Temple and Schur bounds for Ni₂Mn₂ as an open chain of 4

Sites 1, 4 are Ni²⁺ (s = 1); sites 2, 3 are Mn²⁺ (s = 5/2). H = Σ J Sᵢ·Sⱼ over 3 bonds (model values, cm⁻¹):
J = 4 on 1–2
J = 3 on 2–3, 3–4
Bound E(S), the lowest energy of total spin S, and find the ground state's spin.

Bounds are rounded outwards (lower ones down, upper ones up), and the squared elements w and the terms of Schur's sum are rounded up. Errors and differences come from the printed numbers.

With S(…) summing spins, H is H₀ = 3 S(1,3)·S(2,4) plus V = S₁·S₂ − 3 S₁·S₄. If S(1,3) and S(2,4) have spins a and b, H₀ has Kambe's levels ε = −1.5 a(a+1) − 1.5 b(b+1) + 1.5 S(S+1). Piece by piece,
  S₁·S₂ ≥ −1×(5/2 + 1) = −3.5
  −3 S₁·S₄ ≥ −3×1×1 = −3
So V ≥ −3.5 − 3 = −6.5.

By Weyl, a sector's nth level is at least its nth ε − 6.5; ρ is this bound for n = 2. Its first Kambe state has ⟨H⟩ = η ≥ E, where each bond of V adds J × projection factors × the dot product of the groups it joins. V's squared elements w to other states follow from 6j symbols, and only nonzero ones are listed. Temple gives E ≥ η − Σw/(ρ − η) if η < ρ. The Schur complement gives E ≥ L if L < ρ and Σ w/(ε − 6.5 − L) ≤ η − L.

S = 0, 3 multiplets: (a, b) = (7/2, 7/2) at ε = −47.25, (5/2, 5/2) at −26.25, (3/2, 3/2) at −11.25.
  η = −47.25 + 1×(2/7)×(5/7)×(−63/4) − 3×(2/7)×(2/7)×(−63/4) = −1305/28, between −46.6072 and −46.6071, and ρ = −32.75.
  To (5/2, 5/2) at −26.25: w = (1 + 3)²×100/147 < 10.89
  Temple: E ≥ −46.6072 − 10.89/13.8571 ≥ −47.394.
  Schur: L = −47.353 works, as 10.89/14.603 ≤ 0.7458 ≤ 0.7458.

S = 1, 7 multiplets: (a, b) = (7/2, 7/2) at ε = −44.25, (5/2, 7/2) at −33.75, (7/2, 5/2) at −33.75, (5/2, 5/2) at −23.25, …
  η = −44.25 + 1×(2/7)×(5/7)×(−59/4) − 3×(2/7)×(2/7)×(−59/4) = −8555/196, between −43.648 and −43.6479, and ρ = −40.25.
  To (5/2, 7/2) at −33.75: w = (5×1 − 2×3)²×45/2401 < 0.01875
  To (7/2, 5/2) at −33.75: w = (1 + 3)²×180/2401 < 1.2
  To (5/2, 5/2) at −23.25: w = (1 + 3)²×1500/2401 < 9.996
  Temple: E ≥ −43.648 − 11.21475/3.3979 ≥ −46.949.
  Schur: L = −44.602 works, as 0.01875/4.352 + 1.2/4.352 + 9.996/14.852 ≤ 0.0044 + 0.2758 + 0.6731 = 0.9533 ≤ 0.954.

S = 2, 9 multiplets: (a, b) = (7/2, 7/2) at ε = −38.25, (5/2, 7/2) at −27.75, (7/2, 5/2) at −27.75, (3/2, 7/2) at −20.25, …
  η = −38.25 + 1×(2/7)×(5/7)×(−51/4) − 3×(2/7)×(2/7)×(−51/4) = −7395/196, between −37.7296 and −37.7295, and ρ = −34.25.
  To (5/2, 7/2) at −27.75: w = (5×1 − 2×3)²×125/2401 < 0.05207
  To (7/2, 5/2) at −27.75: w = (1 + 3)²×500/2401 < 3.332
  To (5/2, 5/2) at −17.25: w = (1 + 3)²×1250/2401 < 8.33
  Temple: E ≥ −37.7296 − 11.71407/3.4795 ≥ −41.097.
  Schur: L = −38.991 works, as 0.05207/4.741 + 3.332/4.741 + 8.33/15.241 ≤ 0.011 + 0.7029 + 0.5466 = 1.2605 ≤ 1.2614.

Diagonalization certifies −47.1559 ≤ E(0) ≤ −47.1558. Errors from that upper end, relative to η − E ≈ −46.6071 + 47.1558 = 0.5487, with Schur and Ritz keeping the lowest Kambe states exactly:
  Weyl: ≥ −53.75 (1202%)
  Temple: ≥ −47.394 (43%)
  1 state: ≥ −47.353 (36%), ≤ −46.6071 (100%)
  2 states: ≥ −47.1609 (0.93%), ≤ −47.142 (2.5%)

For other spins Weyl gives E(3) ≥ −35.75 from (7/2, 7/2), E(4) ≥ −23.75 from (7/2, 7/2), E(5) ≥ −8.75 from (7/2, 7/2), and no less for the rest. So S = 0 is lowest, by between −44.602 + 47.1558 = 2.5538 and −43.6479 + 47.1559 = 3.508 cm⁻¹.